Free energy of a spin-1/2 Heisenberg cluster of seven sites

Quantum spins a, b, c, d, e, f, g of size 1/2 have H = ΣJ S·S′ = −(a·d + b·c + c·g + f·g) + a·e + b·e + c·e + d·e. With ħ and Boltzmann's constant 1, bound F = −T ln Z at T = 1.

Bounds are rounded outwards (lower ones down, upper ones up), and the gaps between them come from the printed numbers.

There are 2⁷ = 128 states. With X = S(S + 1) = 3/4, the means mₙ of Hⁿ over them are m₁ = 0, m₂ = ΣJ²XX′/3 = (4×(3/4)² + 4×(3/4)²)/3 = 3/2 and, with two triangles, ade and bce, m₃ = (2/3)ΣΠ(JX) − ΣJ³XX′/6 = (2/3)(−2×27/64) − 0/6 = −9/16. Exact integer traces give the next ones as 177/32, −135/32, 3315/128, −13965/512.

Adding angular momenta, −a·d ≥ −1/4, e·(a + b + c + d) ≥ −3/2, −c·(b + g) ≥ −1/2 and −f·g ≥ −1/4, so H ≥ −5/2. Likewise −a·d ≤ 3/4, e·(a + b + c + d) ≤ 1, −c·(b + g) ≤ 1 and −f·g ≤ 3/4, so H ≤ 7/2.

Z/128 is the mean over the spectrum of φ(x) = exp(−x), whose derivatives alternate in sign. A Gauss, Radau or Lobatto rule replaces the spectrum by a few weighted nodes with the same first K moments. It fixes none, one or both of those two ends as nodes, and the others are the roots of an orthogonal polynomial. By Hermite's remainder it overestimates Z if it has a node at −5/2, and otherwise underestimates it.
K = 2: Radau gives (6/31) φ(−5/2) + (25/31) φ(3/5) ≈ 2.3579 + 0.4426, so F ≥ −5.882.
   Radau gives (49/55) φ(−3/7) + (6/55) φ(7/2) ≈ 1.368 + 0.003, so F ≤ −5.167.
K = 3: Lobatto gives (193/1292) φ(−5/2) + 0.8097 φ(33/116) + (61/1492) φ(7/2) ≈ 1.8198 + 0.6092 + 0.0012, so F ≥ −5.741.
   Gauss, from the roots of 8x² + 3x − 12, gives 0.4243 φ((−3 − √393)/16) + 0.5757 φ((−3 + √393)/16) ≈ 1.767 + 0.201, so F ≤ −5.529.
K = 4: Radau, from the roots of 488x² − 472x − 339, gives (131/1297) φ(−5/2) + 0.5441 φ(−0.4800) + 0.3549 φ(1.447) ≈ 1.2305 + 0.8793 + 0.0835, so F ≥ −5.638.
   Radau, from the roots of 1544x² + 1496x − 1923, gives 0.3210 φ(−1.701) + 0.6613 φ(0.7322) + (131/7409) φ(7/2) ≈ 1.759 + 0.318 + 0.001, so F ≤ −5.583.
K = 5: Lobatto, from the roots of 7974x² − 3499x − 6738, gives 0.090055 φ(−5/2) + 0.45018 φ(−0.72566) + 0.4527 φ(1.164) + 0.007039 φ(7/2) ≈ 1.0971 + 0.9301 + 0.1413 + 0.0002, so F ≥ −5.627.
   Gauss, from the roots of 2096x³ + 888x² − 7396x − 153, gives 0.186894 φ(−2.09295) + 0.5746 φ(−0.02064) + 0.2385 φ(1.690) ≈ 1.515 + 0.587 + 0.044, so F ≤ −5.615.
K = 6: Radau, from the roots of x³ − 0.9373x² − 2.212x + 0.8724, gives 0.07268 φ(−5/2) + 0.2418 φ(−1.294) + 0.5217 φ(0.3605) + 0.1638 φ(1.871) ≈ 0.885 + 0.882 + 0.364 + 0.025, so F ≥ −5.621.
   Radau, from the roots of x³ + 0.9345x² − 3.034x − 0.7092, gives 0.1616 φ(−2.178) + 0.5232 φ(−0.2222) + 0.3122 φ(1.466) + 0.003024 φ(7/2) ≈ 1.427 + 0.653 + 0.072 + 9×10⁻⁵, so F ≤ −5.618.

Twenty traces took <0.01 s. Gaps are relative to −T ln 128 − F, which is 0.768 at the last row's midpoint.
K | F ≥ | F ≤ | gap
6 | −5.6204 | −5.6184 | 0.26%
7 | −5.61991 | −5.61961 | 0.039%
8 | −5.619731 | −5.619690 | 0.0053%
9 | −5.6197194 | −5.6197143 | 0.00066%
10 | −5.61971642 | −5.61971581 | 7.9×10⁻⁵%
For the lower bound at K = 6, the bond-by-bond floor −4 gives −5.6229, and the floor −2.49 from a certified diagonalization gives −5.6204.

The susceptibility has χT = tr M²e^(−H/T)/Z, with M = ΣSᶻ. The same rules bound that trace, on the spectrum weighted by M², and it is divided by the opposite bound on Z. The mean of M² over all states is ΣX/3 = 7/4, that of M²H is (2/9)ΣJXX′ = 0, and higher powers of H give 37/16, −105/64, 1191/128, −25/2. With K = 12:
T | F ≥ | F ≤ | χT ≥ | χT ≤
4 | −19.601 | −19.600 | 1.742 | 1.743
2 | −10.095 | −10.094 | 1.729 | 1.730
1 | −5.620 | −5.619 | 1.745 | 1.746
1/2 | −3.744 | −3.743 | 1.966 | 1.967
1/4 | −3.021 | −3.019 | 2.355 | 2.365